Effective mass along ∇x from the ground state's density, in an oblique lattice with plane group p1

In the infinite continuum, H = −∇² + (∇²√ρ)/√ρ has ground state √ρ, where

ρ = 1 + 0.4 C₁ + 0.2 C₂ − 0.4 C₃
C₁ = sin x
C₂ = sin y
C₃ = sin(x − y)

The coordinates are the phases of the reciprocal basis vectors, in which ∇² = ∂x² + 0.5∂x∂y + 1.25∂y². For small k along ∇x the lowest band is φ|k|². Bound φ = m/m*, which is also a mean-field condensate's superfluid fraction at this density.

Bounds are rounded outwards (lower ones down, upper ones up). Percentages come from the printed numbers.

For periodic u, the state √ρ exp(iκ(x + u)) has energy κ²J, where J = ⟨ρ|∇(x + u)|²⟩ is a mean over the cell. The best u is exact to order κ², so φ = min J. Subdividing the cell proves 0.11 ≤ ρ ≤ 1.89, so φ ≥ 0.11. By Cauchy–Schwarz, any conserved current also gives a lower bound. A uniform one gives φ ≥ 1/⟨1/ρ⟩ ≥ 0.72. At fixed x, ρ averages to 1 + 0.4 sin x, so the best u(x) gives the harmonic mean of that, φ ≤ 0.92.

Any u has a residual r = ∇·ρ∇(x + u), and correcting it would lower J by exactly ⟨r (−∇·ρ∇)⁻¹ r⟩. Replacing ρ there by its extremes puts the minimum between J − R/0.11 and J − R/1.89, where R = ⟨r (−∇²)⁻¹ r⟩. These twelve waves are needed, with −∇²f = tf:

wave | t | mean square
f₁ = cos x | 1 | 1/2
f₂ = cos y | 1.25 | 1/2
f₃ = cos(x − y) | 1.75 | 1/2
f₄ = sin x | 1 | 1/2
f₅ = sin y | 1.25 | 1/2
f₆ = sin(x − y) | 1.75 | 1/2
f₇ = sin(x + y) | 2.75 | 1/2
f₈ = sin 2x | 4 | 1/2
f₉ = sin(2x − y) | 4.25 | 1/2
f₁₀ = sin(x − 2y) | 5 | 1/2
f₁₁ = sin 2y | 5 | 1/2
f₁₂ = sin(2x − 2y) | 7 | 1/2

∇x·∇C₁ = f₁, ∇x·∇C₂ = 0.25 f₂ and ∇x·∇C₃ = 0.75 f₃. So u = 0 has r = 0.4 f₁ + 0.05 f₂ − 0.3 f₃ and R = 0.4²×(1/2)/1 + 0.05²×(1/2)/1.25 + 0.3²×(1/2)/1.75 ≈ 0.10671, giving 0.02 ≤ φ ≤ 0.95, which gains nothing from below. Next vary u in f₁, f₂ and f₃.

−∇·(C₁∇f₁) = f₈
−∇·(C₂∇f₁) = −(3/8) f₆ + (5/8) f₇
−∇·(C₃∇f₁) = −(1/8) f₅ + (7/8) f₉
−∇·(C₁∇f₂) = (1/2) f₆ + (3/4) f₇
−∇·(C₂∇f₂) = (5/4) f₁₁
−∇·(C₃∇f₂) = (1/8) f₄ + (9/8) f₁₀
−∇·(C₁∇f₃) = (1/2) f₅ + (5/4) f₉
−∇·(C₂∇f₃) = (3/8) f₄ − (11/8) f₁₀
−∇·(C₃∇f₃) = (7/4) f₁₂

With coefficients c₁, c₂ and c₃, J = 1 − 0.4 c₁ − 0.05 c₂ + 0.3 c₃ + 0.5 c₁² + 0.625 c₂² + 0.875 c₃². Near its minimum, u = 0.4 f₁ + 0.04 f₂ − 0.17 f₃ has J ≈ 0.8933 and
r = −0.0025 f₃ + 0.01475 f₄ + 0.014 f₅ + 0.022 f₆ − 0.062 f₇ − 0.16 f₈ + 0.225 f₉ − 0.02875 f₁₀ − 0.01 f₁₁ − 0.119 f₁₂.
Then R ≈ 0.0113 (its largest parts being 53% from f₉, 28% from f₈ and 9.0% from f₁₂), so 0.790 ≤ φ ≤ 0.888. The best u has the symmetry of ∇x·∇ρ, and all such waves up to a cutoff give:

symmetrized waves in u | J ≤ | φ ≥ | φ ≤ | width/(1 − φ) | time
6 with t ≤ 1.75 | 0.893 | 0.791 | 0.888 | 79% | 0.9 ms
16 with t ≤ 5 | 0.882 | 0.855 | 0.881 | 21% | 0.7 ms
38 with t ≤ 12.25 | 0.8776 | 0.8729 | 0.8773 | 3.6% | 0.9 ms
86 with t ≤ 29.75 | 0.87671 | 0.87632 | 0.87669 | 0.30% | 6 ms
192 with t ≤ 65.75 | 0.876625 | 0.876602 | 0.876624 | 0.018% | 3 ms
424 with t ≤ 146.75 | 0.87661953 | 0.87661927 | 0.87661951 | 0.00019% | 21 ms

So 1.14074577 ≤ m*/m ≤ 1.14074609. Second order in ρ − 1 gives 1 − 0.10671, which is provably too high, by about 14% of 1 − φ. Along ∇y, φ lies in [0.930, 0.931], so that direction is lighter.

Changing the modulation gives:

ρ | second order | certified φ
1 + 0.2 C₁ + 0.1 C₂ − 0.2 C₃ | 0.973 | [0.972, 0.973]
1 + 0.2 C₂ − 0.4 C₃ | 0.973 | [0.971, 0.972]
1 + 0.4 C₁ − 0.4 C₃ | 0.894 | [0.880, 0.881]
1 + 0.4 C₁ + 0.2 C₂ | 0.919 | [0.914, 0.915]